Barta's bound for the Heisenberg model on an 8-site fragment of the simple cubic lattice

For 8 spins 1/2, H = Σ Sᵢ·Sⱼ over 8 bonds: 1–2, 1–4, 2–3, 2–6, 3–7, 5–8, 6–7, 7–8. Bound the lowest energy E with total Sᶻ = 0, and the step from E to the lowest energy with Sᶻ = 1.

Bounds are rounded outwards (lower ones down, upper ones up) unless marked “about”. Errors and the step's range come from the printed bounds.

Rotating the sublattice {1,3,6,8} by π about z (Marshall) makes every exchange element −1/2, so E ≥ min Hψ/ψ for any ψ > 0 on the 70 configurations with 4 spins down. By Lieb–Mattis the ground state has spin (4 − 4)/2 = 0, so E is its energy. If a counts antiparallel bonds, ψ = 1 has Hψ/ψ = 2 − a. As a is at most 8 and averages 8×2×4×4/(8×7) = 32/7, −6 ≤ E ≤ −2.571.

Take ψ = tᵃ with t = 1.37. Exchanging an antiparallel bond's spins adds −½t^(the change in a) to the diagonal energy. The worst configuration at each a:
a | configurations | down spins of the worst | Hψ/ψ
8 | 2 | {2,4,5,7} | −2 − ½(2t⁻¹ + 6t⁻³) ≥ −3.897
7 | 4 | {1,3,5,6} | −1.5 − ½(t + 3t⁻¹ + 3t⁻³) ≥ −3.864
6 | 6 | {3,4,5,6} | −1 − ½(2t + 4t⁻¹) ≥ −3.830
5 | 24 | {2,3,4,5} | −0.5 − ½(t³ + 2t + 2t⁻¹) ≥ −3.886
4 | 24 | {1,2,3,5} | −½(2t³ + 2t) ≥ −3.942
3 | 4 | {1,2,4,5} | 0.5 − ½(3t) ≥ −1.555
2 | 6 | {1,2,3,4} | 1 − ½(2t³) ≥ −1.572
So E ≥ −3.942. Raising t worsens the row a = 4, and lowering it a = 8. Numerically, those values of a hold 7.3% and 26% of the true state's weight.

For comparison, H is the sum of the stars of 2 bonds around {1,3,6,8}, with the minima −(2 + 2)/4, so E ≥ −4×1 = −4.

The eigenvector certifies −3.70210 ≤ E ≤ −3.70209. Barta's and Rayleigh's bounds, each optimized, with parameters counted after symmetry and errors relative to that upper end:
  tᵃ (1 parameter): −3.911 (5.6%) and −3.487 (5.8%)
  a factor per bond (3 parameters): −3.827 (3.4%) and −3.671 (0.84%)
  + pairs at distance 2 (7 parameters): −3.727 (0.67%) and −3.70187 (0.0059%)
  + all pairs (9 parameters): −3.717 (0.40%) and −3.70196 (0.0035%)
Rayleigh's best t is about 1.600, and at its unrounded value Barta's bound is about −5.7.

With 3 spins down, such functions give [−3.101, −3.0513]. So by them alone the singlet–triplet gap lies between −3.101 + 3.70196 = 0.60096 and −3.0513 + 3.717 = 0.6657. That sector's eigenvector certifies [−3.05585, −3.05584], and the two eigenvectors narrow the difference to [0.64624, 0.64626].